The saturation field of the spin-1 Heisenberg two-leg ladder with biquadratic exchange

Each cell n ∈ ℤ has spins aₙ and bₙ of length 1 (ħ = 1), and

H = H₀ − h Sᶻ_total, with H₀ = Σₙ [aₙ·aₙ₊₁ + bₙ·bₙ₊₁ + 1.5 aₙ·bₙ − (aₙ·aₙ₊₁)² − (bₙ·bₙ₊₁)² − 1.5 (aₙ·bₙ)²].

Bracket h_sat, the least h at which the polarized state is a ground state.

Bounds and percentage ranges are rounded outwards (lower ends down, upper ends up). Excesses come from the printed numbers.

The polarized state has ⟨H₀⟩ = 2 × 1 + 1.5 × 1 − 2 × 1 − 1.5 × 1 = 0 per cell. A magnon (one spin lowered by a step) of momentum k costs an eigenvalue of h + T, where the Hermitian matrix T has

T_aa = −3.5 + 2 cos k, T_bb = −3.5 + 2 cos k, T_ab = 1.5.

With u = cos k, det(h + T) = (h + 2u − 5)(h + 2u − 2). This is h(h − 3) at k = 0 and (h − 7)(h − 4) at k = π. Over all k, the largest root in h occurs at k = π. Below it a magnon lowers the energy, so h_sat ≥ h₁ = 7, where det(h + T) = 4(u + 1)(u + 2.5).

N magnons that change H₀ by E prove h_sat ≥ −E/N. A site named twice is lowered twice. On Bloch sums of the magnon pairs a₁a₁, a₁b₁, a₁a₂ and b₁b₁ with momentum 0, H₀ changes by [[−12.5, 3, 4, −1.5], [3, −7, 0, 3], [4, 0, −7, 0], [−1.5, 3, 0, −12.5]], with lowest level at most −16.7900, so h_sat ≥ 8.3950, above h₁. Each row below limits the span from the first magnon to the last, in sites ordered a₁, b₁, a₂, …, which cramps the larger N.

N | greatest span | states | momentum | mean span | h_sat ≥ | above h₁?
2 | 48 | 98 | 0 | 0.6 | 8.9086 | yes
3 | 24 | 648 | π | 6.8 | 8.2941 | yes
4 | 12 | 860 | 0 | 7.0 | 8.7398 | yes
5 | 8 | 756 | π | 5.9 | 8.0177 | yes
6 | 6 | 432 | 0 | 5.1 | 7.2719 | yes

The two magnons favour a₁a₁ (33%), b₁b₁ (33%) and a₁b₁ (14%), with the rest spread over other configurations.

From above, H is the sum of the translates of

K = a₁·a₂ + b₁·b₂ + (3/4) (a₁·b₁ + a₂·b₂) − (a₁·a₂)² − (b₁·b₂)² − (3/4) [(a₁·b₁)² + (a₂·b₂)²] − h[(1/2) (aᶻ₁ + aᶻ₂ + bᶻ₁ + bᶻ₂)],

whose polarized state lies below all its states with 1, 2, 3 and 4 magnons beyond h ≈ 7.000, 9.492, 8.196 and 7.713 respectively (no larger number needs more than the highest of these), so h_sat ≤ 9.492. Longer runs of sites, and added terms that cancel between translates, give these upper bounds:

best cluster tried of each length | equal shares | best terms added | excess over 8.9086 | time
a₁…b₂ | 9.492 | 9.492 | 6.5% | 0.09 s
a₁…a₃ | 10.712 | 9.215 | 3.4% | 0.2 s
a₁…b₃ | 10.070 | 9.069 | 1.8% | 1 s

So 8.9086 ≤ h_sat ≤ 9.069, which exceeds h₁ by 27.2 to 29.6%. The lower bound comes from the row with N = 2 and greatest span 48, and the upper from the row a₁…b₃, by separate certificates that are not printed.

With coupling g on (aₙ·bₙ)², and 2, 3 and 4 magnons kept within spans of only 32, 16 and 10 sites, which can understate or hide their binding:

g | h₁ | reached at | from 2 to 4 magnons | best upper bound on a₁…b₃
−0.375 | 7 | k = π | 7.7601 (N = 2) | 7.9888
−0.75 | 7 | k = π | 8.1034 (N = 2) | 8.3125
−2.25 | 7 | k = π | 9.8201 (N = 2) | 9.9374
−3 | 7 | k = π | 10.7969 (N = 2) | 10.8833
−4.5 | 7 | k = π | 12.8591 (N = 2) | 12.9092